Two-dimensional Be³⁺ in a strip of width 0.28: a lower bound from the local energy, built term by term

An electron moves in the xz plane at distance r from a nucleus of charge 4 fixed at the origin. A hard wall confines it to −0.08 ≤ z ≤ 0.2. E is the ground-state energy. In atomic units
  H = −∇²/2 + V, with V = −4/r.
A large variational calculation gives E ≈ 12.2615 (computed). The task is to prove a lower bound without a basis set.

The configurations are |z| ≤ r with −0.08 ≤ z ≤ 0.2. The lowest state is unique and has no nodes, so it is a function of r and z. With Δ = ∇²,
  |∇r|² = 1, |∇z|² = 1, ∇r·∇z = z/r, Δr = 1/r, Δz = 0.

The local energy of φ = exp(−S) is
  W = Hφ/φ = V + ΔS/2 − |∇S|²/2.
For any state ψ of this form, integration by parts gives ⟨ψ|H − W|ψ⟩ = ∫|∇ψ − ψ∇φ/φ|²/2 ≥ 0, so E ≥ inf W (Barta's inequality). Here S must be finite inside the region. It may have cusps, but no kink across a line, which would add a delta function to W. W is concave in the coefficients of S, so optimizing them is a convex problem with one constraint for each configuration, and only a few constraints are active. Adding a multiple of f to S changes W at the rate Δf/2 − ∇S·∇f. It can raise the best bound by at most its coefficient times the sum of these rates, weighted by the active constraints' Lagrange multipliers. Limits are for ε → 0⁺. Where W diverges, the constraint is that its leading coefficient is not negative, and the rates are those of that coefficient. The rates use the printed coefficients. Multipliers and optimized values are only computed. The multipliers add up to 1, apart from those where W diverges, and negligible ones are left out. “Proved” means that W ≥ the bound, with its denominators cleared, was verified rigorously for all configurations by Bernstein subdivision. Proved bounds are rounded down, and the gaps and their percentages come from the bounds and E as printed.

Start with S = αr + βz + γ ln(0.08 + z) + δ ln(0.2 − z), for which
  W = (α − 8)/(2r) − α²/2 − δ/(2(0.2 − z)²) − γ/(2(0.08 + z)²) − (β − δ/(0.2 − z) + γ/(0.08 + z))²/2 − αz(β − δ/(0.2 − z) + γ/(0.08 + z))/r.
With δ = −0.4, γ = −0.4, β = −0.3 and α = 8.3, E ≥ −24 is proved, which leaves a gap of 36 to the computed E.
At the optimum, the active constraints are:
  (1) r = 0.125, z = 0.125 (along +z): multiplier 0.55
  (2) r = 0.023, z = −0.023 (along −z): multiplier 0.45
Constraint (1) lies on r = z, where
  W = (α − 8)/(2z) − 25δ/(2(1 − 5z)²) − γ/(2(0.08 + z)²) − (α + β − 5δ/(1 − 5z) + γ/(0.08 + z))²/2.

Each new term comes from a scan of simple ones, with constants sized from the variational wave function. Every candidate in turn is added, with all the coefficients roughly optimized, and one is picked by how much of the gap it closes, with a penalty for a long Δf. The other candidates shown are sampled afterwards, favouring those that gain, but leaving out any that beat it or nearly tie. Pairs of the candidates shown are tried too, though some may be skipped. A pair is kept only if it looks clearly better than those tried that include the term picked and have no tiny coefficient. The search also tries dropping a term that it added earlier, or changing any constant in it. These tries are reported only when they are adopted.

Round 1. About 55 candidates are tried for a term ηf, including these:
  f = rz, Δf = 3z/r. It makes ε²W → −η²/2 at r = 1/ε, z = 0, so η = 0.
  f = z⁴/(0.03 + r), Δf = 12z²/(0.03 + r) − 9z⁴/(r(0.03 + r)²) + 2z⁴/(0.03 + r)³.
  f = ln(0.05 + r + z), Δf = 1/(r(0.05 + r + z)) − 2/(0.05 + r + z)² − 2z/(r(0.05 + r + z)²).
  f = ln(0.03 + r), Δf = 1/(r(0.03 + r)) − 1/(0.03 + r)².
  f = z²/r, Δf = 2/r − 3z²/r³.
With all the coefficients optimized again:
  f | rates at (1), (2) | weighted sum | best η | bound
  z⁴/(0.03 + r) | −0.15, 0.031 | −0.069 | −57 | −22
  ln(0.05 + r + z) | −85, 430 | 150 | 0.18 | −7
  ln(0.03 + r) | −68, −29 | −50 | −0.027 | −22
  z²/r | −15, −36 | −24 | −0.49 | −16
Keep ln(0.05 + r + z), so that S = αr + βz + γ ln(0.08 + z) + δ ln(0.2 − z) + η ln(0.05 + r + z).
With η = 0.18, δ = −0.7, γ = −0.7, β = −1.7 and α = 6.3, E ≥ −7.2 is proved, which leaves a gap of 19.
At the optimum, the active constraints are:
  (1) r = 0.115, z = 0.115 (along +z): multiplier 0.43
  (2) r = 0.039, z = −0.034 (at 151° to +z): multiplier 0.32
  (3) r = 0.021, z = 0.021 (along +z): multiplier 0.25

Round 2. About 50 candidates are tried for a term ζf, including these:
  f = z², Δf = 2.
  f = r² − z², Δf = 2. It makes ε²W → −2ζ² at r = 1/ε, z = 0, so ζ = 0.
  f = z²/r.
  f = z/(0.03 + r), Δf = 2z/(0.03 + r)³ − 3z/(r(0.03 + r)²).
  f = z²/(0.3 + r), Δf = 2/(0.3 + r) − 5z²/(r(0.3 + r)²) + 2z²/(0.3 + r)³.
With all the coefficients optimized again:
  f | rates at (1), (2), (3) | weighted sum | best ζ | bound
  z² | −1.4, −0.29, 0.77 | −0.50 | −15 | −2.6
  z²/r | −15, −22, −29 | −21 | −0.10 | −5.6
  z/(0.03 + r) | −49, 310, −480 | −42 | −0.026 | −5.9
  z²/(0.3 + r) | −4.1, −1.3, 1.9 | −1.7 | −7.7 | 3.4
Keep z²/(0.3 + r), so that S = αr + βz + γ ln(0.08 + z) + δ ln(0.2 − z) + η ln(0.05 + r + z) + ζz²/(0.3 + r).
With ζ = −7.7, η = 0.11, δ = −1, γ = −1, β = 0.9 and α = 6.7, E ≥ 3.2 is proved, which leaves a gap of 9.1.
At the optimum, the active constraints are:
  (1) r = 0.073, z = 0.062 (at 32° to +z): multiplier 0.75
  (2) r = 0.032, z = −0.032 (along −z): multiplier 0.19
  (3) r = 0.023, z = 0.007 (at 72° to +z): multiplier 0.06
  (4) r = 0.2, z = 0.2 − ε (at the wall, along +z): ε²W → −δ²/2 − δ/2, multiplier 20
  (5) r = 0.08, z = ε − 0.08 (at the wall, along −z): ε²W → −γ²/2 − γ/2, multiplier 16
Constraint (2) lies on r = −z, where
  W = −(α + 20η − 8)/(2z) − 25δ/(2(1 − 5z)²) − γ/(2(0.08 + z)²) + 10ζ/(3 − 10z) + 250ζz/(3 − 10z)² + 1000ζz²/(3 − 10z)³ − (α − β + 5δ/(1 − 5z) − γ/(0.08 + z) − 20ζz/(3 − 10z) − 100ζz²/(3 − 10z)²)²/2.

Round 3. About 50 candidates are tried for a term κf, including these:
  f = ln(0.1 + r), Δf = 1/(r(0.1 + r)) − 1/(0.1 + r)².
  f = 1/(0.2 + r − z), Δf = −1/(r(0.2 + r − z)²) + 4/(0.2 + r − z)³ − 4z/(r(0.2 + r − z)³).
  f = z³/(0.3 + r)³, Δf = 6z/(0.3 + r)³ − 21z³/(r(0.3 + r)⁴) + 12z³/(0.3 + r)⁵.
  f = ln(0.03 + r² − z²), Δf = 2/(0.03 + r² − z²) − 4r²/(0.03 + r² − z²)² + 4z²/(0.03 + r² − z²)².
  f = z⁴/(0.03 + r).
With all the coefficients optimized again:
  f | rates at (1), (2), (3), (4), (5) | weighted sum | best κ | bound
  ln(0.1 + r) | −16, −69, 89, 0, 0 | −20 | −0.17 | 5.3
  1/(0.2 + r − z) | −93, 590, −140, 0, 0 | 34 | 0.034 | 4.1
  z³/(0.3 + r)³ | 1.0, −0.20, 0.62, 0, 0 | 0.75 | 0.75 | 3.8
  ln(0.03 + r² − z²) | 19, 33, 21, 0, 0 | 22 | 0.12 | 4.9
  z⁴/(0.03 + r) | 0.11, 0.027, 0.0055, 0, 0 | 0.088 | 7.9 | 3.9
Keep ln(0.1 + r), so that S = αr + βz + γ ln(0.08 + z) + δ ln(0.2 − z) + η ln(0.05 + r + z) + ζz²/(0.3 + r) + κ ln(0.1 + r).
With κ = −0.17, ζ = −7.7, η = 0.12, δ = −1, γ = −0.99, β = 0.5 and α = 7.92, E ≥ 5.1 is proved, which leaves a gap of 7.2.
At the optimum, the active constraints are:
  (1) r = 0.129, z = 0.069 (at 58° to +z): multiplier 0.59
  (2) r = 0.016, z = 0.008 (at 60° to +z): multiplier 0.21
  (3) r = 0.044, z = −0.044 (along −z): multiplier 0.12
  (4) r = 0.14, z = 0.14 (along +z): multiplier 0.08
  (5) r = 0.2, z = 0.2 − ε (at the wall, along +z): ε²W → −δ²/2 − δ/2, multiplier 16

Round 4. About 50 candidates are tried for a term νf, including these:
  f = ln(0.03 + r² − z²).
  f = 1/(0.02 + r − z), Δf = −1/(r(0.02 + r − z)²) + 4/(0.02 + r − z)³ − 4z/(r(0.02 + r − z)³).
  f = z³/r², Δf = 6z/r² − 8z³/r⁴.
  f = 1/(0.05 + r + z), Δf = −1/(r(0.05 + r + z)²) + 4/(0.05 + r + z)³ + 4z/(r(0.05 + r + z)³).
  f = 1/(0.2 + r − z).
  f = ln(0.05 + r²), Δf = 80/(1 + 20r²)².
With all the coefficients optimized again:
  f | rates at (1), (2), (3), (4), (5) | weighted sum | best ν | bound
  ln(0.03 + r² − z²) | −24, 26, 33, 33, 0 | −2.1 | −0.11 | 5.5
  1/(0.02 + r − z) | 1800, 14000, 7000, −8900, 0 | 4100 | no gain (meaning under about 1% of what is left to gain)
  z³/r² | 6.8, 64, 51, −24, 0 | 22 | 0.0043 | 5.4
  1/(0.05 + r + z) | 320, 2700, −4500, 380, 0 | 250 | 0.0042 | 5.8
  1/(0.2 + r − z) | 53, −470, 700, −89, 0 | 9.5 | no gain
  ln(0.05 + r²) | −6.9, 36, −10, −46, 0 | −1.4 | −0.15 | 5.4
Keep 1/(0.05 + r + z), so that S = αr + βz + γ ln(0.08 + z) + δ ln(0.2 − z) + η ln(0.05 + r + z) + ζz²/(0.3 + r) + κ ln(0.1 + r) + ν/(0.05 + r + z).
With ν = 0.004, κ = −0.3, ζ = −7, η = 0.22, δ = −1, γ = −0.97, β = −0.27 and α = 8.24, E ≥ 5.6 is proved, which leaves a gap of 6.7.
At the optimum, the active constraints are:
  (1) r = 0.125, z = 0.066 (at 58° to +z): multiplier 0.62
  (2) r = 0.016, z = 0.016 (along +z): multiplier 0.17
  (3) r = 0.043, z = −0.043 (along −z): multiplier 0.14
  (4) r = 0.13, z = 0.13 (along +z): multiplier 0.07
  (5) r = 0.2, z = 0.2 − ε (at the wall, along +z): ε²W → −δ²/2 − δ/2, multiplier 20
  (6) r = ε, z = 0 (at the origin, at 90° to +z): εW → α/2 + 10η + 5κ − 200ν − 4, multiplier 1

Round 5. About 45 candidates are tried for a term τf, including these:
  f = z²/r.
  f = ln(0.01 + r²), Δf = 4/(0.01 + r²) − 4r²/(0.01 + r²)².
  f = r² − z². It makes ε²W → −2τ² at r = 1/ε, z = 0, so τ = 0.
  f = z³/(0.03 + r), Δf = 6z/(0.03 + r) − 7z³/(r(0.03 + r)²) + 2z³/(0.03 + r)³.
  f = z/(0.1 + r)², Δf = 6z/(0.1 + r)⁴ − 6z/(r(0.1 + r)³).
With all the coefficients optimized again:
  f | rates at (1), (2), (3), (4), (5), (6) | weighted sum | best τ | bound
  z²/r | 3.2, −35, −38, −18, 0, 1 | −9.5 | −0.055 | 6.1
  ln(0.01 + r²) | −43, 180, −53, −110, 0, 0 | −11 | −0.024 | 6.0
  z³/(0.03 + r) | 0.82, 0.60, 0.88, −2.6, 0, 0 | 0.55 | 2.8 | 6.5
  z/(0.1 + r)² | −42, −1900, 1200, −72, 0, 0 | −190 | −0.013 | 7.1
Keep z/(0.1 + r)², so that S = αr + βz + γ ln(0.08 + z) + δ ln(0.2 − z) + η ln(0.05 + r + z) + ζz²/(0.3 + r) + κ ln(0.1 + r) + ν/(0.05 + r + z) + τz/(0.1 + r)².
With τ = −0.013, ν = 0.008, κ = −0.54, ζ = −5.7, η = 0.405, δ = −1, γ = −0.96, β = −1.44 and α = 8.524, E ≥ 6.9 is proved, which leaves a gap of 5.4.

So far, S = 8.524r − 1.44z − 0.96 ln(0.08 + z) − ln(0.2 − z) + 0.405 ln(0.05 + r + z) − 5.7z²/(0.3 + r) − 0.54 ln(0.1 + r) + 0.008/(0.05 + r + z) − 0.013z/(0.1 + r)²
gives E ≥ 6.9. The gap is 15% of the first one. Optimized, all the terms give 7.1, and leaving out one that was added earlier would give:
  without ln(0.05 + r + z): 4.1
  without z²/(0.3 + r): 1.8
  without ln(0.1 + r): 4.3
  without 1/(0.05 + r + z): 5.3

The search went further. Those steps are left out, as each gained little or was not proved, but they did lead to a better bound. The best one proved is E ≥ 7.5, which leaves a gap of 4.8, and comes from
  S = 8.5r − 1.58z − 0.96 ln(0.08 + z) − ln(0.2 − z) + 0.414 ln(0.05 + r + z) − 5.6z²/(0.3 + r) − 0.55 ln(0.1 + r) + 0.008/(0.05 + r + z) − 0.014z/(0.1 + r)² + 0.01z³/(0.03 + r)³.